Gap at charge neutrality of a Dirac cone in a rectangular superlattice with plane group p2mm

In the infinite plane, H = σ·p + U + mσz with p = −i∇ and

U = 0.3 C₂
m = 0.1 + 0.3 C₁
C₁ = cos x
C₂ = cos x cos y

The coordinates are the phases of the reciprocal basis vectors b₁ and b₂, the second anticlockwise of the first, and energies are in units of ħ|b₁| times the cone's velocity. Reciprocal vectors G = (h, j) have integer entries, and |G|² = h² + 0.75j². Number the bands in order as …, −1, 1, …, continuing from the bare cones. Bound Δ = min E₁(k) − max E₋₁(k).

Bounds, including those on ‖W‖ and |k| below, are rounded outwards (lower ones down, upper ones up). Percentages and bounds on Δ come from the printed numbers.

Term-by-term estimates bound the two entries of W = U + mσz: −0.5 ≤ 0.1 + 0.3 C₁ + 0.3 C₂ ≤ 0.7 and −0.7 ≤ −0.1 − 0.3 C₁ + 0.3 C₂ ≤ 0.5. So ‖W‖ ≤ 0.7.

H has no lowest level, so a truncated matrix A gives no bound by itself. In the window |E| < 0.64, and for |k| ≤ 0.662, an omitted wave keeps a margin d = |G| − 0.662 − 0.7 − 0.64. If every d is positive, the omitted block of H − E has an inverse between ±1/d, even while W is being switched on. So by the Schur complement, with N states kept, bands −1 and 1 lie between levels N/2 and N/2 + 1 of A − R and the same levels of A + R, where R = Σ W|p⟩⟨p|W/d over the omitted states. A bound counts only if it falls inside the window. Where a coarse search puts the edges:

states | least d | E₋₁ at Γ, in A | certified | E₁ at Γ, in A | certified
18 | (√3 − 0.662) − 1.34 ≈ −0.27 | −0.0894 | no bound | 0.0894 | no bound
42 | (√6.75 − 0.662) − 1.34 ≈ 0.60 | −0.08949 | [−0.08961, −0.08938] | 0.08949 | [0.08938, 0.08961]
94 | (√13 − 0.662) − 1.34 ≈ 1.60 | −0.08949 | [−0.08949, −0.08948] | 0.08949 | [0.08948, 0.08949]

In A, E₋₁ is too high with 18 states, and E₁ is too low with 18 states. The lattice's symmetries, with the spin turned to match and time reversed for each reflection, leave 1/4 of the zone, a quadrilateral with corners Γ = (0, 0), Y = (0, 1/2), X = (1/2, 0) and S = (1/2, 1/2).

k | bare cones | E₋₁ | E₁
Γ | 0, 0 | [−0.090, −0.089] | [0.089, 0.090]
Y | −0.43, 0.43 | [−0.434, −0.433] | [0.433, 0.434]
X | −0.50, 0.50 | [−0.368, −0.367] | [0.367, 0.368]
S | −0.66, 0.66 | [−0.554, −0.553] | [0.553, 0.554]

A is affine in k. On a triangle, the top Ritz value of A + R in the centre's states up to band −1 is convex, and so greatest at a corner. Six triangles give E₋₁ ≤ −0.040:

corners | top Ritz value there
Γ, (0, 1/4), (1/4, 1/4) | −0.042, −0.207, −0.295
Γ, (1/4, 0), (1/4, 1/4) | −0.040, −0.217, −0.297
(0, 1/4), Y, (1/4, 1/4) | −0.222, −0.418, −0.275
(1/4, 0), X, (1/4, 1/4) | −0.230, −0.356, −0.279
(1/4, 1/4), Y, S | −0.309, −0.366, −0.526
(1/4, 1/4), X, S | −0.309, −0.313, −0.527

For E₁, add to A − R a large multiple of the projector on the centre's states up to band −1. By its rank, the least eigenvalue is still at most the level that bounds E₁. That is concave, and so least at a corner. Six triangles give E₁ ≥ 0.040:

corners | least eigenvalue there
Γ, (0, 1/4), (1/4, 1/4) | 0.042, 0.207, 0.295
Γ, (1/4, 0), (1/4, 1/4) | 0.040, 0.216, 0.297
(0, 1/4), Y, (1/4, 1/4) | 0.222, 0.418, 0.274
(1/4, 0), X, (1/4, 1/4) | 0.230, 0.356, 0.279
(1/4, 1/4), Y, S | 0.309, 0.365, 0.526
(1/4, 1/4), X, S | 0.309, 0.313, 0.527

Conversely, E₋₁ ≥ −0.08949 at Γ and E₁ ≤ 0.08949 there too, so Δ ≤ 0.17898. The slack is the distance to that, as a share of its size. Now bisect the worst cell repeatedly, each half keeping its parent's bound if that is better.

triangles | max E₋₁ ≤ | min E₁ ≥ | Δ ≥ | slack | time
6 + 6 | −0.040 | 0.040 | 0.080 | 55% | 0.2 s
24 + 24 | −0.08917 | 0.08917 | 0.17834 | 0.36% | 1.0 s

So 0.17834 ≤ Δ ≤ 0.17898. Discarding the cells whose bounds rule them out puts the maximum within 0.016 of Γ and the minimum within 0.016 of Γ, up to symmetry.